Consistent marginals for the spin-(½, 2) XY asymmetric sawtooth chain with a field along x

Each cell n ∈ ℤ has spins aₙ and bₙ of lengths ½ and 2 (ħ = 1), and

H = Σₙ [aˣₙbˣₙ + 0.25 aʸₙbʸₙ + 1.5 bˣₙaˣₙ₊₁ + 0.375 bʸₙaʸₙ₊₁ + 2 aˣₙaˣₙ₊₁ + 0.5 aʸₙaʸₙ₊₁ − 0.5 (aˣₙ + bˣₙ)].

Bound the ground-state energy per cell, e, by requiring a cluster's density matrix to look translation invariant.

Gaps and percentages come from the printed, rounded numbers, unless stated otherwise.

On the consecutive sites b₁, a₂, b₂, a₃ (written b₁…a₃), sharing each term equally among its copies gives

K = aˣ₂bˣ₂ + (1/4) aʸ₂bʸ₂ + (3/4) (bˣ₁aˣ₂ + bˣ₂aˣ₃) + (3/16) (bʸ₁aʸ₂ + bʸ₂aʸ₃) + 2 aˣ₂aˣ₃ + (1/2) aʸ₂aʸ₃ − (1/4) (aˣ₂ + aˣ₃ + bˣ₁ + bˣ₂),

whose translates add up to H. The lowest of the 100 levels of K is −2.775411. So e ≥ −2.77542 (bounds are verified and rounded outwards). Averaged over translations, the true state has the same reduced density matrix (marginal) on b₁a₂ and b₂a₃, and minimizing ⟨K⟩ under that condition raises the bound to −2.76945. To see what matters, each row below requires one more operator to have the same mean on all its copies in the cluster. Each was picked for its gain and simplicity, from up to 13 tried at that step.

operator | copies' means in the previous optimal density matrix | e ≥ | part of the full gain so far | lost if only this row is dropped (from unrounded values)
(bˣₙ)² | 3.994, 3.940 | −2.77068 | 79% | 18%
(bᶻₙ)² | 0.964, 0.999 | −2.77061 | 81% | 12%
bᶻₙaᶻₙ₊₁ | −0.063, −0.069 | −2.77058 | 81% | 19%
bʸₙaʸₙ₊₁ | −0.069, −0.064 | −2.76949 | 99% | 18%

The multipliers of these conditions add terms that cancel between translates. Rounded, they give the certificate

K′ = aˣ₂bˣ₂ + 0.25 aʸ₂bʸ₂ + 0.75 bˣ₁aˣ₂ + 0.75 bˣ₂aˣ₃ − 0.33 bʸ₁aʸ₂ + 0.705 bʸ₂aʸ₃ + 2 aˣ₂aˣ₃ + 0.5 aʸ₂aʸ₃ − 0.25 aˣ₂ − 0.25 aˣ₃ − 0.25 bˣ₁ − 0.25 bˣ₂ + 0.19 (bˣ₁)² − 0.19 (bˣ₂)² + 0.03 (bᶻ₁)² − 0.03 (bᶻ₂)² + 0.54 bᶻ₁aᶻ₂ − 0.54 bᶻ₂aᶻ₃.

The lowest of the 100 levels of K′ is −2.769514. So e ≥ −2.76952. The last row's −2.76949 uses the multipliers before rounding, and the full −2.76945 uses all the conditions, in separate certificates.

Matrix-product states of bond dimension χ give e ≤ −2.768769 (χ = 2) and −2.768778 (χ = 4 to 32). The best product state found has −2.750000, so the correlation energy is about 0.018778. The table's three lower bounds impose no condition, equal means for the terms of H, and equal marginals. The gap from the third to −2.768778 is given relative to the correlation energy.

best cluster tried of each length | states | no condition | terms of H | marginals | gap | time
a₁b₁a₂ | 20 | −2.7786 | −2.7785 | −2.7785 | 52% | 0.03 s
b₁…a₃ | 100 | −2.77542 | −2.77081 | −2.76945 | 3.6% | 0.1 s
a₁…a₃ | 200 | −2.7739 | −2.76893 | −2.768868 | 0.48% | 0.7 s

Hence −2.768868 ≤ e ≤ −2.768778. The lower bound comes from the marginals on a₁…a₃, by a separate certificate that is not printed. On a₁…a₃, operators outside H close 41% of the gap left at −2.76893.

uncertified mean (a selection) | optimum on 4 spins | on 5 | trial state
aˣₙbˣₙ | −0.986 | −0.986 | −0.986
aʸₙbʸₙ | −0.035 | −0.035 | −0.035
bˣₙaˣₙ₊₁ | −0.989 | −0.989 | −0.989
bʸₙaʸₙ₊₁ | −0.066 | −0.065 | −0.066
aˣₙaˣₙ₊₁ | 0.244 | 0.244 | 0.244
aʸₙaʸₙ₊₁ | −0.009 | −0.007 | −0.007
aˣₙ | −0.494 | −0.494 | −0.494
bˣₙ | 1.994 | 1.994 | 1.994

The optimum has entropy 0.02 bits on b₁…a₃ but 0.04 on b₁a₂, a drop that no translation-invariant state can have. On a₁…a₃ the drop is 0.029 bits.

With coefficient g on O = aˣₙ + bˣₙ, equal marginals within a₁…a₃ and freshly optimized trial states with χ ≤ 16 give:

g | e ≥ | e ≤ | product state | gap | ⟨O⟩ at the optimum | in the trial state
−0.25 | −2.393769 | −2.393693 | −2.375000 | 0.41% | 1.500 | 1.500
−0.5 | −2.768868 | −2.768778 | −2.750000 | 0.48% | 1.500 | 1.500
−0.75 | −3.14400 | −3.14388 | −3.12500 | 0.64% | 1.501 | 1.500
−1 | −3.51915 | −3.51902 | −3.50000 | 0.68% | 1.501 | 1.501
−1.5 | −4.26957 | −4.26940 | −4.25000 | 0.88% | 1.501 | 1.501